Both sides of a second-order energy for a Morse-like well

(a) A particle on the line has H = −d²/dx² + V with V = e^(−2x) − 3e^(−x) (ħ²/2m = 1). E₀ is its lowest energy. Put y = e^(−x) > 0, so that y′ = −y and V = y² − 3y. Adding εO to V, with O = y − y² and small ε > 0, changes E₀ by ε⟨O⟩ − ε²χ to second order. Enclose χ.
(b) As in (a), with V = e^(−2x) − 9e^(−x) (which becomes y² − 9y).

Bounds are rounded outwards (lower ones down, upper ones up). Percentages come from the rounded numbers as printed.

(a) This is the Morse problem, with the state φ = y e^(−y) and a gap Δ = 1 above it. Averaging over the normalized φ², ⟨yⁿ⁺¹⟩/⟨yⁿ⟩ = (n + 2)/2, so ⟨y⟩ = 1, ⟨y²⟩ = 3/2, ⟨y³⟩ = 3 and ⟨y⁴⟩ = 15/2. Then Q = O − ⟨O⟩ = −y² + y + 1/2 has the variance ⟨y⁴ − 2y³ + y + 1/4⟩ = 15/2 − 6 + 1 + 1/4 = 11/4, and χ = (Qφ, (H − E₀)⁻¹Qφ) ≤ ⟨Q²⟩/Δ = 11/4 = 2.75.

For any g let J = 2⟨gQ⟩ − ⟨g′²⟩, with g′ = dg/dx, and Rφ = Qφ − (H − E₀)gφ. Then ⟨R⟩ = 0 and χ − J = (Rφ, (H − E₀)⁻¹Rφ), so J ≤ χ ≤ J + ⟨R²⟩/Δ.

Take g = −2y/3, so that R = y²/3 − y + 1/2. With the same moments,
  ⟨gQ⟩ = ⟨2y³/3 − 2y²/3 − y/3⟩ = 2 − 1 − 1/3 = 2/3
  ⟨g′²⟩ = ⟨4y²/9⟩ = 2/3
  ⟨R²⟩ = ⟨y⁴/9 − 2y³/3 + 4y²/3 − y + 1/4⟩ = 5/6 − 2 + 2 − 1 + 1/4 = 1/12
so χ ≥ 4/3 − 2/3 = 2/3 > 0.666 and χ ≤ 2/3 + 1/12 = 3/4 = 0.75.

Take g = y²/20 − 5y/6, so that R = −y³/5 + 16y²/15 − 3y/2 + 1/2. With ⟨y⁵⟩ = 45/2 and ⟨y⁶⟩ = 315/4 as well,
  ⟨gQ⟩ = ⟨−y⁴/20 + 53y³/60 − 97y²/120 − 5y/12⟩ = −3/8 + 53/20 − 97/80 − 5/12 = 31/48
  ⟨g′²⟩ = ⟨y⁴/100 − y³/6 + 25y²/36⟩ = 3/40 − 1/2 + 25/24 = 37/60
  ⟨R²⟩ = ⟨y⁶/25 − 32y⁵/75 + 391y⁴/225 − 17y³/5 + 199y²/60 − 3y/2 + 1/4⟩ = 63/20 − 48/5 + 391/30 − 51/5 + 199/40 − 3/2 + 1/4 = 13/120
so χ ≥ 31/24 − 37/60 = 27/40 = 0.675 and χ ≤ 27/40 + 13/120 = 47/60 < 0.784.

So 0.675 ≤ χ ≤ 0.750, a gap of 11% of χ itself. Numerically (uncertified) χ ≈ 0.6875. On the same scale the lower bounds 0.666 and 0.675 miss it by 3.1% and 1.8%, and the upper bounds 2.750, 0.750 and 0.784 by 300%, 9.1% and 14%.

(b) This is the Morse problem, with the state φ = y⁴ e^(−y) and a gap Δ = 7 above it. Averaging over the normalized φ², ⟨yⁿ⁺¹⟩/⟨yⁿ⟩ = (n + 8)/2, so ⟨y⟩ = 4, ⟨y²⟩ = 18, ⟨y³⟩ = 90 and ⟨y⁴⟩ = 495. Then Q = O − ⟨O⟩ = −y² + y + 14 has the variance ⟨y⁴ − 2y³ − 27y² + 28y + 196⟩ = 495 − 180 − 486 + 112 + 196 = 137, and χ = (Qφ, (H − E₀)⁻¹Qφ) ≤ ⟨Q²⟩/Δ = 137/7 < 19.572.

Take g = −8y/9, so that R = 7y²/9 − 7y + 14. With the same moments,
  ⟨gQ⟩ = ⟨8y³/9 − 8y²/9 − 112y/9⟩ = 80 − 16 − 448/9 = 128/9
  ⟨g′²⟩ = ⟨64y²/81⟩ = 128/9
  ⟨R²⟩ = ⟨49y⁴/81 − 98y³/9 + 637y²/9 − 196y + 196⟩ = 2695/9 − 980 + 1274 − 784 + 196 = 49/9
so χ ≥ 256/9 − 128/9 = 128/9 > 14.222 and χ ≤ 128/9 + 7/9 = 15.

Take g = y²/24 − 4y/3, so that R = −y³/6 + 5y²/2 − 11y + 14. With ⟨y⁵⟩ = 2970 and ⟨y⁶⟩ = 19305 as well,
  ⟨gQ⟩ = ⟨−y⁴/24 + 11y³/8 − 3y²/4 − 56y/3⟩ = −165/8 + 495/4 − 27/2 − 224/3 = 359/24
  ⟨g′²⟩ = ⟨y⁴/144 − 2y³/9 + 16y²/9⟩ = 55/16 − 20 + 32 = 247/16
  ⟨R²⟩ = ⟨y⁶/36 − 5y⁵/6 + 119y⁴/12 − 179y³/3 + 191y² − 308y + 196⟩ = 2145/4 − 2475 + 19635/4 − 5370 + 3438 − 1232 + 196 = 2
so χ ≥ 359/12 − 247/16 = 695/48 > 14.479 and χ ≤ 695/48 + 2/7 = 4961/336 < 14.765.

So 14.479 ≤ χ ≤ 14.765, a gap of 2.0% of χ itself. Numerically (uncertified) χ ≈ 14.5625. On the same scale the lower bounds 14.222 and 14.479 miss it by 2.3% and 0.57%, and the upper bounds 19.572, 15.000 and 14.765 by 34%, 3.0% and 1.4%.